Order of two Bloch levels at Γ in a tetragonal lattice with space group P4̄n2

A particle in the infinite continuum has H = −∇² + V, with

V = −0.3 C₁ + 0.3 C₂ + 0.4 C₃ − 0.4 C₄
C₁ = cos x cos z + cos y cos z
C₂ = cos x sin z − cos y sin z
C₃ = cos x cos y
C₄ = sin x sin y sin z

The coordinates are the phases bᵢ·r of the cell's reciprocal basis, so ∇² = ∂x² + ∂y² + 0.75∂z², with energies in units of ħ²b₁²/2m. Reciprocal vectors G = (h, j, l) have integer entries, and |G|² = h² + j² + 0.75l².

At Bloch vector k = (0, 0, 0), sector A is odd under (x, y, z) → (−x + π, y + π, z + π) and (−y + π, −x + π, −z + π). Sector B is even under (−y + π, −x + π, −z + π), and odd under (−x + π, y + π, z + π). Bound their lowest levels, E_A and E_B, and Δ = E_B − E_A.

Bounds are rounded outwards (lower ones down, upper ones up). Percentages, and bounds on Δ for this V, come from the printed numbers.

Term by term V ≥ −(0.3×2 + 0.3×2 + 0.4×1 + 0.4×1) = −2, and subdividing the cell proves V ≥ v = −1.01.

Sector A has symmetrized waves of kinetic energy 0.75, 1, 2.75, …, of which ten are needed.

function | kinetic energy t | mean square
f₁ = cos z | 0.75 | 1/2
f₂ = cos x + cos y | 1 | 1
f₃ = cos x cos y cos z | 2.75 | 1/8
f₄ = cos x cos 2z + cos y cos 2z | 4 | 1/2
f₅ = cos x sin 2z − cos y sin 2z | 4 | 1/2
f₆ = cos 2x cos z + cos 2y cos z | 4.75 | 1/2
f₇ = cos 2x sin z − cos 2y sin z | 4.75 | 1/2
f₈ = cos 2x cos y + cos x cos 2y | 5 | 1/2
f₉ = sin x sin y sin 2z | 5 | 1/8
f₁₀ = sin 2x sin y sin z + sin x sin 2y sin z | 5.75 | 1/4

C₁f₁ = (1/2) f₂ + (1/2) f₄
C₂f₁ = (1/2) f₅
C₃f₁ = f₃
C₄f₁ = (1/2) f₉
Vf₁ = −0.15 f₂ + 0.4 f₃ − 0.15 f₄ + 0.15 f₅ − 0.2 f₉
C₁f₂ = f₁ + 2 f₃ + (1/2) f₆
C₂f₂ = (1/2) f₇
C₃f₂ = (1/2) f₂ + (1/2) f₈
C₄f₂ = (1/2) f₁₀
Vf₂ = −0.3 f₁ + 0.2 f₂ − 0.6 f₃ − 0.15 f₆ + 0.15 f₇ + 0.2 f₈ − 0.2 f₁₀

So f₁ has energy θ = 0.75, and squared couplings (after normalization) w₂ = 0.15²×2 = 0.045, w₃ = 0.4²/4 = 0.04, w₄ = 0.15² = 0.0225, w₅ = 0.15² = 0.0225 and w₉ = 0.2²/4 = 0.01. Orthogonal to f₁ and f₂, H ≥ t + v ≥ 2.75 − 1.01 = 1.74. So E = 0.632 is a lower bound if the Schur complement of H − E on f₁ and f₂ is nonnegative. Each other function lowers that by at most the product of its couplings over t + v − E, which leaves 1/2 × [[a, b], [b, c]], with
a = 0.118 − 0.04/1.108 − 0.045/2.358 − 0.01/3.358 ≥ 0.0598
c = 1.136 − 0.09/1.108 − 0.045/3.108 − 0.04/3.358 − 0.02/4.108 ≥ 1.0235
|b| = |−0.3 + 0.06/1.108| ≤ 0.2459
As a > 0 and ac ≥ b², E_A ≥ 0.632. From above, f₁ + u f₂ has energy (0.75 − 0.6 u + 2.4 u²)/(1 + 2 u²), and u = 0.28 gives E_A ≤ 0.666.

Sector B starts at t = 0.75, 1, 2, …, of which eleven are needed.

function | t | mean square
g₁ = sin z | 0.75 | 1/2
g₂ = cos x − cos y | 1 | 1
g₃ = sin x sin y | 2 | 1/4
g₄ = cos x cos y sin z | 2.75 | 1/8
g₅ = cos x cos 2z − cos y cos 2z | 4 | 1/2
g₆ = cos x sin 2z + cos y sin 2z | 4 | 1/2
g₇ = cos 2x cos z − cos 2y cos z | 4.75 | 1/2
g₈ = cos 2x sin z + cos 2y sin z | 4.75 | 1/2
g₉ = cos 2x cos y − cos x cos 2y | 5 | 1/2
g₁₀ = sin x sin y cos 2z | 5 | 1/8
g₁₁ = sin 2x sin y sin z − sin x sin 2y sin z | 5.75 | 1/4

C₁g₁ = (1/2) g₆
C₂g₁ = (1/2) g₂ − (1/2) g₅
C₃g₁ = g₄
C₄g₁ = (1/2) g₃ − (1/2) g₁₀
Vg₁ = 0.15 g₂ − 0.2 g₃ + 0.4 g₄ − 0.15 g₅ − 0.15 g₆ + 0.2 g₁₀
C₁g₂ = (1/2) g₇
C₂g₂ = g₁ − 2 g₄ + (1/2) g₈
C₃g₂ = −(1/2) g₂ + (1/2) g₉
C₄g₂ = (1/2) g₁₁
Vg₂ = 0.3 g₁ − 0.2 g₂ − 0.6 g₄ − 0.15 g₇ + 0.15 g₈ + 0.2 g₉ − 0.2 g₁₁

Here θ = 0.75, and w₂ = 0.15²×2 = 0.045, w₃ = 0.2²/2 = 0.02, w₄ = 0.4²/4 = 0.04, w₅ = 0.15² = 0.0225, w₆ = 0.15² = 0.0225 and w₁₀ = 0.2²/4 = 0.01. Keeping g₁ and g₂, with E = 0.456 below 2 − 1.01:
a = 0.294 − 0.02/0.534 − 0.04/1.284 − 0.045/2.534 − 0.01/3.534 ≥ 0.2048
c = 0.688 − 0.09/1.284 − 0.045/3.284 − 0.04/3.534 − 0.02/4.284 ≥ 0.5882
|b| = |0.3 + 0.06/1.284| ≤ 0.3468
As a > 0 and ac ≥ b², E_B ≥ 0.456. From above, g₁ + u g₂ has energy (0.75 + 0.6 u + 1.6 u²)/(1 + 2 u²), and u = −0.63 gives E_B ≤ 0.562.

So far −0.21 ≤ Δ ≤ −0.07, which already puts B lower. Now let P project on a sector's n functions of least kinetic energy, listed above or not. Ritz's upper bound ignores the rest. Schur's lower bound keeps the couplings to them, but lowers V to −1.01 among them. Aronszajn's lowers W = V + 1.01 ≥ 0 to WP(PWP)⁻¹PW, and also bounds the second level, which Temple's inequality needs.

sector | n | Ritz (upper) | Schur | Aronszajn | Temple | (upper − best lower)/splitting | time
A | 1 | 0.75 | −0.07 | −0.03 | no bound | 542% | 4 ms
A | 3 | 0.660 | 0.637 | 0.638 | 0.559 | 15% | 4 ms
A | 7 | 0.6469 | 0.6430 | 0.6431 | 0.6239 | 2.6% | 5 ms
A | 16 | 0.643924 | 0.643906 | 0.643906 | 0.643639 | 0.013% | 5 ms
A | 36 | 0.64390815 | 0.64390810 | 0.64390811 | 0.64390721 | 2.8×10⁻⁵% | 7 ms
B | 1 | 0.75 | −0.07 | −0.03 | no bound | 542% | 4 ms
B | 3 | 0.554 | 0.469 | 0.478 | 0.213 | 53% | 4 ms
B | 8 | 0.5056 | 0.4987 | 0.4989 | 0.4496 | 4.7% | 5 ms
B | 18 | 0.500101 | 0.500065 | 0.500066 | 0.499386 | 0.024% | 5 ms
B | 40 | 0.50006889 | 0.50006880 | 0.50006880 | 0.50006601 | 6.3×10⁻⁵% | 8 ms

Hence −0.14383935 ≤ Δ ≤ −0.14383922, and B is lower. Among all the levels at this k (uncertified), E_A is band 3 and E_B is band 2.

First-order perturbation theory gives Δ = 0, missing the splitting. Second order gives 0.75 − 0.045/0.25 − 0.04/2 − 0.045/3.25 − 0.01/4.25 ≈ 0.5338 for A, which is provably too low, by about 77% of |Δ|. For B it gives 0.75 − 0.045/0.25 − 0.02/1.25 − 0.04/2 − 0.045/3.25 − 0.01/4.25 ≈ 0.5178, which is provably too high, by about 12% of |Δ|.

With λV in place of V, the two unrounded second-order sums predict Δ ≈ −0.016 λ².

λ | predicted | certified Δ
−1 | −0.0160 | [0.123, 0.124]
0.25 | −0.00100 | [−0.00608, −0.00607]
0.5 | −0.00400 | [−0.0351, −0.0350]
1 | −0.0160 | [−0.144, −0.143]
2 | −0.0640 | [−0.430, −0.429]
4 | −0.256 | [−1.07, −1.06]